Five spins coupled to two boson modes

X and Z are Pauli matrices, a string is a product of them, and a₁ and a₂ annihilate bosons. Enclose the lowest eigenvalue E₀ of
  (a) H = −3X₁ − 4X₂ − 4X₃ − X₄ − 3X₅ + a₁†a₁ + (a₁ + a₁†)(2Z₁ + Z₂ + 2Z₅) + a₂†a₂ + (a₂ + a₂†)(Z₃ + 2Z₄ + Z₅)
  (b) H = −4X₁ − 4X₂ − 2X₃ − 3X₄ − 3X₅ + a₁†a₁ + (a₁ + a₁†)(2Z₁ + 2Z₂ + Z₅) + a₂†a₂ + (a₂ + a₂†)(Z₃ − Z₄ + Z₅)
  (c) H = −3X₁ − X₂ − 4X₃ − X₄ − 4X₅ + a₁†a₁ + (a₁ + a₁†)(2Z₁ + Z₂ + Z₅) + 4a₂†a₂ + (a₂ + a₂†)(Z₃ + Z₄ + Z₅)

Bounds are rounded outwards (lower ones down, upper ones up). Percentages come from the rounded numbers as printed.

(a) A mode of frequency ω that couples to a spin operator Q has ωa†a + (a + a†)Q = ω(a + Q/ω)†(a + Q/ω) − Q²/ω. The first term is nonnegative, and is dropped. Here Q²/ω is
  (2Z₁ + Z₂ + 2Z₅)²/1 = 9 + 4Z₁Z₂ + 8Z₁Z₅ + 4Z₂Z₅, for a₁
  (Z₃ + 2Z₄ + Z₅)²/1 = 6 + 4Z₃Z₄ + 2Z₃Z₅ + 4Z₄Z₅, for a₂
so H ≥ −15 + K, with K = −3X₁ − 4X₂ − 4X₃ − X₄ − 3X₅ − 4Z₁Z₂ − 8Z₁Z₅ − 4Z₂Z₅ − 4Z₃Z₄ − 2Z₃Z₅ − 4Z₄Z₅. On any set of mutually anticommuting strings P, Σ⟨P⟩² ≤ 1, because the operator Σ⟨P⟩P has the mean Σ⟨P⟩² and squares to that same number. These inequalities can be added with weights. The weighted sets
  1 × {X₁, Z₁Z₂}
  3 × {X₂, Z₁Z₂}
  4 × {X₃, Z₃Z₄}
  5 × {X₁, Z₁Z₅}
  3 × {X₅, Z₁Z₅}
  4 × {X₂, Z₂Z₅}
  2 × {X₃, Z₃Z₅}
  2 × {X₄, Z₄Z₅}
  2 × {X₅, Z₄Z₅}
add up to 6⟨X₁⟩² + 7⟨X₂⟩² + 6⟨X₃⟩² + 2⟨X₄⟩² + 5⟨X₅⟩² + 4⟨Z₁Z₂⟩² + 8⟨Z₁Z₅⟩² + 4⟨Z₂Z₅⟩² + 4⟨Z₃Z₄⟩² + 2⟨Z₃Z₅⟩² + 4⟨Z₄Z₅⟩² ≤ 26. By Cauchy–Schwarz, with each squared coupling divided by its coefficient in that sum,
  ⟨K⟩² ≤ 26·(9/6 + 16/7 + 16/6 + 1/2 + 9/5 + 16/4 + 64/8 + 16/4 + 16/4 + 4/2 + 16/4) = 94874/105,
so E₀ ≥ −45.0594.

For an upper bound, give the spins (⟨Z⟩, ⟨X⟩) = (−0.96, 0.28), (−0.96, 0.28), (−0.8, 0.6), (−1, 0), (−1, 0), so that ⟨Q⟩ is −4.88 for a₁ and −3.8 for a₂. A coherent state with a = −⟨Q⟩/ω adds −⟨Q⟩²/ω, and ⟨H⟩ = −3·0.28 − 4·0.28 − 4·0.6 − 23.8144 − 14.44 = −42.6144.

Hence −45.0594 ≤ E₀ ≤ −42.6144, a gap of 5.7% of the trial energy's depth below the mean over all spin states with no bosons (at 0).

(b) Here Q²/ω is
  (2Z₁ + 2Z₂ + Z₅)²/1 = 9 + 8Z₁Z₂ + 4Z₁Z₅ + 4Z₂Z₅, for a₁
  (Z₃ − Z₄ + Z₅)²/1 = 3 − 2Z₃Z₄ + 2Z₃Z₅ − 2Z₄Z₅, for a₂
so H ≥ −12 + K, with K = −4X₁ − 4X₂ − 2X₃ − 3X₄ − 3X₅ − 8Z₁Z₂ − 4Z₁Z₅ − 4Z₂Z₅ + 2Z₃Z₄ − 2Z₃Z₅ + 2Z₄Z₅. The weighted sets
  3 × {X₁, Z₁Z₂}
  1 × {X₂, Z₁Z₂}
  1 × {X₄, Z₃Z₄}
  2 × {X₅, Z₁Z₅}
  2 × {X₂, Z₂Z₅}
  1 × {X₃, Z₃Z₅}
  1 × {X₄, Z₄Z₅}
add up to 3⟨X₁⟩² + 3⟨X₂⟩² + ⟨X₃⟩² + 2⟨X₄⟩² + 2⟨X₅⟩² + 4⟨Z₁Z₂⟩² + 2⟨Z₁Z₅⟩² + 2⟨Z₂Z₅⟩² + ⟨Z₃Z₄⟩² + ⟨Z₃Z₅⟩² + ⟨Z₄Z₅⟩² ≤ 11. By Cauchy–Schwarz,
  ⟨K⟩² ≤ 11·(16/3 + 16/3 + 4 + 9/2 + 9/2 + 64/4 + 16/2 + 16/2 + 4 + 4 + 4) = 2233/3,
so E₀ ≥ −39.2825.

For an upper bound, give the spins (⟨Z⟩, ⟨X⟩) = (−0.96, 0.28), (−0.96, 0.28), (−0.96, 0.28), (0.8, 0.6), (−0.96, 0.28), so that ⟨Q⟩ is −4.8 for a₁ and −2.72 for a₂. Then ⟨H⟩ = −4·0.28 − 4·0.28 − 2·0.28 − 3·0.6 − 3·0.28 − 23.04 − 7.3984 = −35.8784.

Hence −39.2825 ≤ E₀ ≤ −35.8784, a gap of 9.5% of the trial energy's depth below the mean over all spin states with no bosons (at 0).

(c) Here Q²/ω is
  (2Z₁ + Z₂ + Z₅)²/1 = 6 + 4Z₁Z₂ + 4Z₁Z₅ + 2Z₂Z₅, for a₁
  (Z₃ + Z₄ + Z₅)²/4 = 3/4 + (1/2)Z₃Z₄ + (1/2)Z₃Z₅ + (1/2)Z₄Z₅, for a₂
so H ≥ −27/4 + K, with K = −3X₁ − X₂ − 4X₃ − X₄ − 4X₅ − 4Z₁Z₂ − 4Z₁Z₅ − 2Z₂Z₅ − (1/2)Z₃Z₄ − (1/2)Z₃Z₅ − (1/2)Z₄Z₅. The weighted sets
  8 × {X₁, Z₁Z₂}
  3 × {X₃, Z₃Z₄}
  8 × {X₅, Z₁Z₅}
  2 × {X₂, Z₂Z₅}
  2 × {X₅, Z₂Z₅}
  3 × {X₃, Z₃Z₅}
  2 × {X₄, Z₄Z₅}
add up to 8⟨X₁⟩² + 2⟨X₂⟩² + 6⟨X₃⟩² + 2⟨X₄⟩² + 10⟨X₅⟩² + 8⟨Z₁Z₂⟩² + 8⟨Z₁Z₅⟩² + 4⟨Z₂Z₅⟩² + 3⟨Z₃Z₄⟩² + 3⟨Z₃Z₅⟩² + 2⟨Z₄Z₅⟩² ≤ 28. By Cauchy–Schwarz,
  ⟨K⟩² ≤ 28·(9/8 + 1/2 + 16/6 + 1/2 + 16/10 + 16/8 + 16/8 + 4/4 + (1/4)/3 + (1/4)/3 + (1/4)/2) = 4907/15,
so E₀ ≥ −24.8369.

For an upper bound, give the spins (⟨Z⟩, ⟨X⟩) = (−0.96, 0.28), (−1, 0), (−0.28, 0.96), (−0.6, 0.8), (−0.96, 0.28), so that ⟨Q⟩ is −3.88 for a₁ and −1.84 for a₂. Then ⟨H⟩ = −3·0.28 − 4·0.96 − 0.8 − 4·0.28 − 15.0544 − 0.25·3.3856 = −22.5008.

Hence −24.8369 ≤ E₀ ≤ −22.5008, a gap of 10% of the trial energy's depth below the mean over all spin states with no bosons (at 0).